Free energy of the spin-½ Heisenberg antiferromagnet in a field on the checkerboard lattice at T = 5

The infinite checkerboard lattice has sites A and B in each cell (x,y). The bonds are A–A(1,0), A–B, A–B(1,0), A–B(0,−1), A–B(1,−1), B–B(0,1) and their translates, where a bare letter means cell 0. Each site has Pauli matrices σ = (X, Y, Z), and H is the sum of σᵢ·σⱼ over bonds and −Zᵢ over sites. Bound f = −T ln tr e^(−H/T) per site.

Bounds are rounded outwards (lower ones down, upper ones up). Gaps and their scale Δ come from the printed numbers, and Δ is rounded up.

Cover the lattice with copies of a tile of N sites. The product of their Gibbs states gives Nf ≤ −T ln tr e^(−H_tile/T) + ⟨cut bonds⟩ (Gibbs–Bogoliubov). For a lower bound, put bonds related by H's symmetries in one class, and divide each coupling in the tile by the share of its class that the tiles keep. H is then the mean of that tiling's symmetric images, and as f is concave in H, Nf is at least the scaled tile's free energy.

The tile 1 = A, 2 = B has these levels, with Sᶻ = ΣZᵢ/2.
total spin 0: −3
total spin 1: 1
These are without the field, which adds −2 Sᶻ.
The trace is e^(3/5) + e^(1/5) + e^(−1/5) + e^(−3/5) ≈ 4.41106, and the cut bonds add 0.11625, so f ≤ −3.6521. It lacks a class of bond, and so gives no lower bound.

The tile 1 = B(0,−1), 2 = A(−1,0), 3 = A, 4 = B, repeated by (2,0) and (1,1), has these levels.
total spin 0: −6 (×2)
total spin 1: −2 (×3)
total spin 2: 6
These are without the field, which adds −2 Sᶻ.
The trace is 2e^(6/5) + 3e^(4/5) + 3e^(2/5) + 3 + e^(−2/5) + … ≈ 22.550, and the cut bonds add 0.0736, so f ≤ −3.8762. Scaling 1–2, 1–3, 2–3, 1–4, 2–4, 3–4 by 2 makes the trace 2e^(12/5) + 3e^(6/5) + 3e^(4/5) + 3e^(2/5) + e^(−8/5) + … ≈ 43.69, so f ≥ −4.7214.

These are the bounds from the most compact tiles found, with times that leave out that search.
N | bonds kept | f ≥ | f ≤ | time
2 | 1 of 6 | – | −3.6521 | 0.01 s
4 | 6 of 12 | −4.7214 | −3.8762 | 0.02 s
8 | 14 of 24 | −4.6719 | −3.9528 | 0.07 s
10 | 18 of 30 | −4.6067 | −3.9579 | 0.3 s
12 | 23 of 36 | −4.5708 | −3.9906 | 5 s

Now order the sites by y, then x, then letter. Give each a shield, a few earlier sites, and let h be its bonds to earlier sites plus its field. By strong subadditivity, f is at least the mean over sites of ⟨h⟩ − T[S(site and shield) − S(shield)]. Each term alone is at least −T ln λmax(R), where R is e^(−h/T) traced over the site.
A has the earlier neighbours A(−1,0), B(1,−1), B(0,−1), and R has eigenvalues 2.093 (×2), 2.268 (×2), 2.489, 2.675, 2.865, 3.060. Its shield then grows by B(2,−1), B(−1,0).
B has the earlier neighbours A, A(−1,0), B(0,−1), and R has eigenvalues 2.093 (×2), 2.268 (×2), 2.489, 2.675, 2.865, 3.060. Its shield then grows by B(−1,0), B(−2,0).
So −(5/2) ln(3.060 × 3.060) gives f ≥ −5.60. The Markov entropy decomposition instead minimizes that mean over density matrices that agree wherever their images under H's symmetries overlap, with shields grown to k sites. Its gap to the best tiling's f ≤ −3.9906 is given relative to Δ = 0.784, the most that the best lower bound lets f lie below −T ln 2.
k | unknown averages | f ≥ | gap/Δ | time
3 | 40 | −4.2997 | 39% | 0.2 s
4 | 215 | −4.2531 | 33% | 0.6 s
5 | 865 | −4.2492 | 33% | 4 s

These are some uncertified averages in the density matrices that attain those bounds, with a dash where none of them holds the sites.
average | k = 3 | k = 4 | k = 5
⟨XX⟩ on A, A(1,0) | −0.139 | −0.148 | −0.147
⟨ZZ⟩ on A, A(1,0) | −0.132 | −0.141 | −0.140
⟨XX⟩ on A, B | −0.161 | −0.147 | −0.146
⟨ZZ⟩ on A, B | −0.155 | −0.141 | −0.140
⟨Z⟩ on A | 0.076 | 0.077 | 0.077
⟨ZZ⟩ on A, B(2,−1) | 0.207 | 0.049 | 0.028
⟨ZZ⟩ on A(−1,0), B(2,−1) | – | −0.121 | −0.061
⟨ZZ⟩ on B(1,−1), B(0,−1) | 0.214 | 0.052 | 0.047
⟨ZZ⟩ on B(0,−1), B(2,−1) | – | −0.120 | 0.007

For comparison, the high-temperature series −T ln 2 − 5T⁻¹ + 6T⁻² + (23/6)T⁻³ is no bound. It is set beside the bounds on f here.
T | k = 4 ≥ | tiles ≤ | series
20 | −14.099 | −14.021 | −14.097
10 | −7.376 | −7.228 | −7.368
5 | −4.254 | −3.990 | −4.195
5/2 | −2.992 | −2.564 | −2.528
5/4 | −2.676 | −2.014 | 0.936